Bounds on the charge gap of 1,4-dioxin in the Pariser–Parr–Pople model

The molecule is C₄H₄O₂, with the SMILES C1=COC=CO1. Its six heavy atoms, numbered in that order, have one π orbital each, and the six bonds are 1–2–3–4–5–6 and 1–6. The Hamiltonian is H = −t Σ hᵢⱼ + Σ εᵢnᵢ + U Σ nᵢ↑nᵢ↓ + Σ Vᵢⱼ(nᵢ − zᵢ)(nⱼ − zⱼ), where hᵢⱼ = Σσ (c†ᵢσ cⱼσ + h.c.) hops along a bond. Here t = 2.4 eV and U = 11.26 eV. The site energy εᵢ is −12 eV on oxygens 3 and 6, and 0 elsewhere. The core charge zᵢ is 2 on atoms 3 and 6, and 1 elsewhere. The geometry is idealized as flat, with bonds of 1.4 Å and regular rings. The last sum has each pair of atoms once. At r Å apart, Vᵢⱼ is Ohno's form U/√(1 + (Ur/14.4)²) rounded to 0.01 eV, which at the shortest distances gives 7.59 eV at 1.40 Å, 5.25 eV at 2.425 Å and 4.68 eV at 2.80 Å.

E(N) is the lowest energy of this finite lattice model with N π electrons and any spin. We bound Δ = E(9) + E(7) − 2E(8), the model's ionization energy less its electron affinity.

Bounds are rounded outwards (lower ones down, upper ones up). Differences and percentages come from the printed numbers.

The Hückel levels are −13.079, −12.760, −2.400, −1.321, 2.400 and 3.160 eV, so eight free electrons close a shell below a gap of 3.721 eV. Atom by atom, the frontier orbitals are (0.48, 0.48, −0.21, 0.48, 0.48, −0.21) at −1.321 eV and (0.50, −0.50, 0, 0.50, −0.50, 0) at 2.400 eV. The interaction alone is least for occupations such as 220210, 220220 and 221220, with 7, 8 and 9 electrons.

energy | N = 7 | N = 8 | N = 9 | second difference
free electrons | −57.799 | −59.120 | −56.720 | 3.721
least interaction energy | −7.02 | −3.92 | 12.4 | 13.22
best determinant found (upper bounds) | −37.628 | −34.362 | −22.685 | 8.411
numerical eigenvector (upper bounds) | −38.189 | −35.112 | −23.138 | 8.897

The numerical eigenvectors have spins 1/2, 0 and 1/2. To prove Δ > 0, lower bounds on E(7) and E(9) must add up to more than 2×(−35.112) = −70.224 eV. For each N we minimize ⟨H⟩ over moments for which ⟨A†B⟩ is a positive semidefinite matrix and ⟨A†(Σnᵢ − N)⟩ = 0, averaging over the four permutations of the atoms that preserve H, and verify the dual solution in interval arithmetic. For N = 7 and 9 every multiplet has a member with total Sᶻ = ½, so that is fixed too. Operators that lead to an impossible sector are set to annihilate the state. Rung 0 draws A and B from 1, cᵢσ, nᵢ, nᵢ↑nᵢ↓, cᵢ↑cᵢ↓ and the spins Sᵢ, and each later rung adds a family, all together with adjoints, spin-rotated images and i ↔ j.

rung | added | most moments | seconds | E(7) ≥ | E(8) ≥ | E(9) ≥ | Δ ≥ | Δ ≤
0 | – | 72 | 0.3 | −41.886 | −38.381 | −25.940 | 2.398 | 15.435
1 | nᵢ↓cᵢ↑ on the 6 atoms | 100 | 0.4 | −40.591 | −37.063 | −25.331 | 4.302 | 12.799
2 | c†c and cc on all 15 pairs (the D, Q and G conditions) | 340 | 2.5 | −38.258 | −35.136 | −23.145 | 8.821 | 8.945
3 | Sᶻᵢcⱼ↑ + S⁻ᵢcⱼ↓ on the 6 bonds | 398 | 2.9 | −38.258 | −35.136 | −23.145 | 8.821 | 8.945
4 | nᵢcⱼ↑ on the 6 bonds | 501 | 4.2 | −38.255 | −35.133 | −23.145 | 8.824 | 8.939
5 | c†ⱼ↓cᵢ↑cᵢ↓ on the 6 bonds | 637 | 5.3 | −38.248 | −35.131 | −23.145 | 8.831 | 8.935
6 | Sᶻᵢcₖ↑ + S⁻ᵢcₖ↓ on the 6 pairs i, k two bonds apart | 806 | 9.9 | −38.243 | −35.130 | −23.145 | 8.836 | 8.933
7 | the spin-½ parts of c†cc, one factor per atom, on the 6 connected triples | 1429 | 47 | −38.209 | −35.119 | −23.142 | 8.873 | 8.911

Rung 0 is the first to prove Δ > 0. By the last, eight electrons are favoured over both 7 and 9 for every chemical potential between −35.112 + 38.209 = 3.097 and −23.142 + 35.112 = 11.970 eV. From rung 1 on, the interaction provably widens the free gap of 3.721 eV. Rung 2 shows that the determinants' 8.411 eV is too low. The last brackets on the three energies are 0.020, 0.007 and 0.004 eV wide, which makes that on Δ 0.038 eV wide, or 0.43% of the trial states' |Δ|.

Rung 7 gives these bounds when it is told less about the sector.

rung 7 with | E(7) ≥ | E(8) ≥ | E(9) ≥ | Δ ≥ | Δ ≤
no condition on Sᶻ | −38.238 | −35.119 | −23.156 | 8.830 | 8.911
only ⟨Σnᵢ⟩ = N | −38.239 | −35.119 | −23.157 | 8.828 | 8.911

These are some of the last rung's uncertified moments, with the symmetry-averaged trial states' in brackets.

moment | N = 7 | N = 8 | N = 9
⟨n₁⟩ | 0.969 (0.969) | 1.083 (1.082) | 1.342 (1.341)
⟨n₃⟩ | 1.561 (1.563) | 1.834 (1.835) | 1.817 (1.817)
Σ⟨nᵢ↑nᵢ↓⟩ | 1.901 (1.910) | 2.542 (2.544) | 3.233 (3.233)